The least kinetic energy at given moments

(a) A state of a particle in three dimensions has ⟨1/r²⟩ = 164/31, ⟨1/r⟩ = 51/31, ⟨r⟩ = 111/124 and ⟨r²⟩ = 261/248. Bound the least possible value T of ‖∇ψ‖² for such a state, with ‖ψ‖ = 1.
(b) As in (a), with ⟨1/r²⟩ = 4, ⟨1/r⟩ = 19/13, ⟨r⟩ = 51/52 and ⟨r²⟩ = 129/104.
(c) As in (a), with ⟨1/r²⟩ = 20/7, ⟨1/r⟩ = 9/7, ⟨r⟩ = 15/14 and ⟨r²⟩ = 81/56.

Bounds are rounded outwards (lower ones down, upper ones up). Gaps and percentages come from the rounded numbers as printed.

(a) Every real W(r) gives T ≥ ⟨div W − W²⟩, where div W = W′ + 2W/r. For W = ΣaᵢWᵢ that is a·b − a·Ma, with bᵢ = ⟨div Wᵢ⟩ and Mᵢⱼ = ⟨WᵢWⱼ⟩, and it is largest at Ma = b/2.

Take W₁ = 1:
  b₁ = ⟨2/r⟩ = 102/31
  M₁₁ = 1
The best field is W = 51/31, so T ≥ ((51/31)·(102/31))/2 = 2601/961 > 2.706555.

Add W₂ = r:
  b₂ = 3
  M₁₂ = ⟨r⟩ = 111/124
  M₂₂ = ⟨r²⟩ = 261/248
The best field is W = 140r/1287 + 664/429, so T ≥ ((664/429)·(102/31) + (140/1287)·3)/2 = 36034/13299 > 2.709527.

Add W₃ = 1/r:
  b₃ = ⟨1/r²⟩ = 164/31
  M₁₃ = ⟨1/r⟩ = 51/31
  M₂₃ = 1
  M₃₃ = ⟨1/r²⟩ = 164/31
The best field is W = 9904r/101377 + 158898/101377 − 597/(101377r), so T ≥ ((158898/101377)·(102/31) + (9904/101377)·3 − (597/101377)·(164/31))/2 > 2.709585.

The given moments are those of ψ = (1 + r/2)φ with φ = e^(−2r), as follows from ⟨rⁿ⁺¹⟩/⟨rⁿ⟩ = (n + 3)/4 under φ². In those averages
  norm = ⟨r²/4 + r + 1⟩ = 3/16 + 3/4 + 1 = 31/16
  kinetic = ⟨r² + 3r + 9/4⟩ = 3/4 + 9/4 + 9/4 = 21/4
so T ≤ (21/4)/(31/16) = 84/31 < 2.709678.

So 2.709585 ≤ T ≤ 2.709678, a gap of 0.0034% of the upper bound. The successive lower bounds 2.706555, 2.709527 and 2.709585 reach 99.88%, 99.9944% and 99.9966% of it.

(b) Take W₁ = 1:
  b₁ = ⟨2/r⟩ = 38/13
  M₁₁ = 1
The best field is W = 19/13, so T ≥ ((19/13)·(38/13))/2 = 361/169 > 2.13609.

Add W₂ = r:
  b₂ = 3
  M₁₂ = ⟨r⟩ = 51/52
  M₂₂ = ⟨r²⟩ = 129/104
The best field is W = 60r/251 + 308/251, so T ≥ ((308/251)·(38/13) + (60/251)·3)/2 = 7022/3263 > 2.15200.

Add W₃ = 1/r:
  b₃ = ⟨1/r²⟩ = 4
  M₁₃ = ⟨1/r⟩ = 19/13
  M₂₃ = 1
  M₃₃ = ⟨1/r²⟩ = 4
The best field is W = 1144r/5821 + 7618/5821 − 159/(5821r), so T ≥ ((7618/5821)·(38/13) + (1144/5821)·3 − (159/5821)·4)/2 = 12532/5821 > 2.15289.

The given moments are those of ψ = (1 + r)φ with φ = e^(−2r), as follows from ⟨rⁿ⁺¹⟩/⟨rⁿ⟩ = (n + 3)/4 under φ². In those averages
  norm = ⟨r² + 2r + 1⟩ = 3/4 + 3/2 + 1 = 13/4
  kinetic = ⟨4r² + 4r + 1⟩ = 3 + 3 + 1 = 7
so T ≤ 7/(13/4) = 28/13 < 2.15385.

So 2.15289 ≤ T ≤ 2.15385, a gap of 0.045% of the upper bound. The successive lower bounds 2.13609, 2.15200 and 2.15289 reach 99.18%, 99.914% and 99.955% of it.

(c) Take W₁ = 1:
  b₁ = ⟨2/r⟩ = 18/7
  M₁₁ = 1
The best field is W = 9/7, so T ≥ ((9/7)·(18/7))/2 = 81/49 > 1.6530.

Add W₂ = r:
  b₂ = 3
  M₁₂ = ⟨r⟩ = 15/14
  M₂₂ = ⟨r²⟩ = 81/56
The best field is W = 16r/39 + 11/13, so T ≥ ((11/13)·(18/7) + (16/39)·3)/2 = 155/91 > 1.7032.

Add W₃ = 1/r:
  b₃ = ⟨1/r²⟩ = 20/7
  M₁₃ = ⟨1/r⟩ = 9/7
  M₂₃ = 1
  M₃₃ = ⟨1/r²⟩ = 20/7
The best field is W = 172r/595 + 654/595 − 57/(595r), so T ≥ ((654/595)·(18/7) + (172/595)·3 − (57/595)·(20/7))/2 = 7122/4165 > 1.7099.

The given moments are those of ψ = (1 + 2r)φ with φ = e^(−2r), as follows from ⟨rⁿ⁺¹⟩/⟨rⁿ⟩ = (n + 3)/4 under φ². In those averages
  norm = ⟨4r² + 4r + 1⟩ = 3 + 3 + 1 = 7
  kinetic = ⟨16r²⟩ = 12
so T ≤ 12/7 < 1.7143.

So 1.7099 ≤ T ≤ 1.7143, a gap of 0.26% of the upper bound. The successive lower bounds 1.6530, 1.7032 and 1.7099 reach 96.4%, 99.35% and 99.74% of it.